Free energy of the four-state Potts antiferromagnet on the NiAs net with two types of bond

The infinite NiAs net has sites A, B, C and D in each cell (x,y,z). With a bare letter meaning cell 0, the bonds of type 1 are the translates of A–B, A–B(1,0,0), A–B(0,1,0), A–D(0,0,−1), A–D(1,0,−1) and A–D(0,1,−1); those of type 2 are the translates of B–C, B–C(1,0,0), B–C(0,1,0), C–D, C–D(−1,0,0) and C–D(0,−1,0). Each site has one of the colours a, b, c, d, and δᵢⱼ is 1 for equal colours and 0 otherwise. The Boltzmann weight has a factor (4/5)^δᵢⱼ for each bond of type 1 and (3/5)^δᵢⱼ for each bond of type 2. Z sums these weights on a box of N sites with free boundaries. Bound p = lim (ln Z)/N, which is −βf per site.

Bounds are rounded outwards (lower ones down, upper ones up), and the gaps between them come from the printed numbers.

The best product state found is uniform. By Gibbs–Bogoliubov, p is at least any state's entropy plus its mean log weight, here ln 4 + (3/8) ln(4/5) + (3/8) ln(3/5), so p ≥ 1.1110.

Order the sites by z, then y, then x, then letter, and write the weight as a product of one factor W per site, which depends on that site and on a few earlier ones, its shield. Summing over the last site turns its W into a number R(shield), and so on backwards, so each site multiplies Z by between min R and max R. Moving a positive factor from some sites in one W to their translates in another leaves p unchanged, and can make R more even. Each site is numbered 0, and its shield 1, 2, … is the first k of its list, but always includes those before the semicolon, with which it interacts.
A: D(0,1,−1), D(1,0,−1), D(0,0,−1); A(−1,0,0), A(1,−1,0), A(0,−1,0), D(1,−1,0), B(1,−1,0)
B: A, A(−1,0,0), A(0,−1,0); D(−1,0,0), D(1,−1,0), B(−1,0,0), B(1,−1,0), D(0,−1,0)
C: B, D(−1,0,0), B(−1,0,0), D(0,−1,0), B(0,−1,0); D(1,−1,0), B(1,−1,0), A
D: C; B, D(1,−1,0), B(1,−1,0), D(−1,0,0), D(0,−1,0), A, A(−1,0,0)
Shield states are listed up to permuting the colours.

With nothing moved, only the sites that interact with site 0 matter.
A: W = (4/5)^(δ₀₁ + δ₀₂ + δ₀₃), so R(aaa) = 64/125 + 3 = 439/125, R(aab) = R(aba) = R(abb) = 16/25 + 4/5 + 2 = 86/25, R(abc) = 3×4/5 + 1 = 17/5.
B: W = (4/5)^(δ₀₁ + δ₀₂ + δ₀₃), so R(aaa) = 64/125 + 3 = 439/125, R(aab) = R(aba) = R(abb) = 16/25 + 4/5 + 2 = 86/25, R(abc) = 3×4/5 + 1 = 17/5.
C: W = (3/5)^(δ₀₁ + δ₀₂ + δ₀₃ + δ₀₄ + δ₀₅). The 51 sums run from R(aabcd) = 0.360 + 3×0.600 = 2.160 to R(aaaaa) = 0.078 + 3 = 3.078.
D: W = (3/5)^δ₀₁, and R = 3/5 + 3 = 18/5 always.
Hence, rounding outwards, 17/5 × 17/5 × 2.160 × 18/5 ≤ e^(4p) ≤ 439/125 × 439/125 × 3.078 × 18/5, and 1.124 ≤ p ≤ 1.230.

At k = 2, move factors from 2,3 of C to 0,2 of D and 4,5 of C to 0,2 of D.
A: W = (4/5)^(δ₀₁ + δ₀₂ + δ₀₃), so R(aaa) = 64/125 + 3 = 439/125, R(aab) = R(aba) = R(abb) = 16/25 + 4/5 + 2 = 86/25, R(abc) = 3×4/5 + 1 = 17/5.
B: W = (4/5)^(δ₀₁ + δ₀₂ + δ₀₃), so R(aaa) = 64/125 + 3 = 439/125, R(aab) = R(aba) = R(abb) = 16/25 + 4/5 + 2 = 86/25, R(abc) = 3×4/5 + 1 = 17/5.
C: W = (3/5)^(δ₀₁ + δ₀₂ + δ₀₃ + δ₀₄ + δ₀₅) · (10/11)^(δ₂₃ + δ₄₅). The 51 sums run from R(abbcc) = 0.4959 + 2×0.2975 + 0.8264 ≈ 1.917 to R(aabab) = 0.216 + 0.360 + 2 = 2.576.
D: W = (3/5)^δ₀₁ · (11/10)^(2δ₀₂), so R(aa) = 363/500 + 3 = 1863/500, R(ab) = 3/5 + 121/100 + 2 = 381/100.
Hence, rounding outwards, 17/5 × 17/5 × 1.917 × 1863/500 ≤ e^(4p) ≤ 439/125 × 439/125 × 2.576 × 381/100, and 1.103 ≤ p ≤ 1.200.

At k = 5, move factors from 2,3 of A to 0,5 of D; 1,2 of C to 0,4 of B; 3,4 of C to 0,5 of B; 2,3 of C to 0,2 of D; 2,4 of C to 0,3 of D and 4,5 of C to 0,2 of D.
A: W = (4/5)^(δ₀₁ + δ₀₂ + δ₀₃) · (64/65)^δ₂₃. The 51 sums run from R(abbaa) = 0.7877 + 0.6302 + 2×0.9846 ≈ 3.387 to R(aaaaa) = 0.5041 + 3×0.9846 ≈ 3.458.
B: W = (4/5)^(δ₀₁ + δ₀₂ + δ₀₃) · (17/16)^(δ₀₄ + δ₀₅). The 51 sums run from R(abcab) = 2×0.850 + 0.800 + 1 = 3.500 to R(aaabb) = 0.512 + 1.129 + 2 = 3.641.
C: W = (3/5)^(δ₀₁ + δ₀₂ + δ₀₃ + δ₀₄ + δ₀₅) · (16/17)^(δ₁₂ + δ₂₃ + δ₂₄ + δ₃₄ + δ₄₅). The 51 sums run from R(abbbc) = 2×0.500 + 0.180 + 0.834 = 2.014 to R(abaab) = 0.203 + 0.339 + 2×0.941 = 2.424.
D: W = (3/5)^δ₀₁ · (65/64)^δ₀₅ · (17/16)^(2δ₀₂ + δ₀₃). The 51 sums run from R(aaaaa) = 0.731 + 3 = 3.731 to R(abbab) = 0.600 + 1.218 + 2 = 3.818.
Hence, rounding outwards, 3.387 × 3.500 × 2.014 × 3.730 ≤ e^(4p) ≤ 3.458 × 3.641 × 2.425 × 3.819, and 1.122 ≤ p ≤ 1.190.

Next, arbitrary moved factors are optimized for each side separately, the lower one by a local search. The upper bound is then the Markov entropy decomposition, which replaces the entropy per site by that of a site given its shield. Gaps are relative to Δ = p − 1.1111, the gain over uniformly random states, which is 0.0434 at the midpoint of the best bounds.
k | shield states | p ≥ | p ≤ | gap/Δ | time
1 | 62 | 1.124 | 1.230 | 244% | 0.09 s
2 | 63 | 1.124 | 1.198 | 171% | 0.07 s
3 | 66 | 1.125 | 1.195 | 161% | 0.08 s
4 | 96 | 1.129 | 1.183 | 124% | 0.09 s
5 | 204 | 1.133 | 1.182 | 113% | 0.1 s
6 | 748 | 1.138 | 1.169 | 71% | 0.3 s
7 | 2,860 | 1.142 | 1.164 | 51% | 2 s
8 | 11,180 | 1.146 | 1.163 | 39% | 22 s

The Bethe approximation, 1.1513, is not excluded by the bounds. At k = 5, the upper bound is 1.230 with nothing moved, no better with one-site factors, 1.184 with pairs and 1.182 with triples, as with all factors.

The local distribution that attains the k = 8 upper bound has, uncertified, ⟨δᵢⱼ⟩ = 0.205 on type 1 and ⟨δᵢⱼ⟩ = 0.142 on type 2, against 0.250 and 0.250 in the product state. With the weight (3/5)^(δᵢⱼ) changed to w^(δᵢⱼ), the bounds on p are these.
w | product state ≥ | k = 5 ≥ | k = 5 ≤
1/4 | 0.865 | 0.910 | 1.099
2/5 | 0.959 | 1.018 | 1.132
1/2 | 1.042 | 1.079 | 1.156
3/5 | 1.111 | 1.133 | 1.182
2/3 | 1.150 | 1.166 | 1.202
3/4 | 1.194 | 1.205 | 1.227
5/6 | 1.234 | 1.241 | 1.254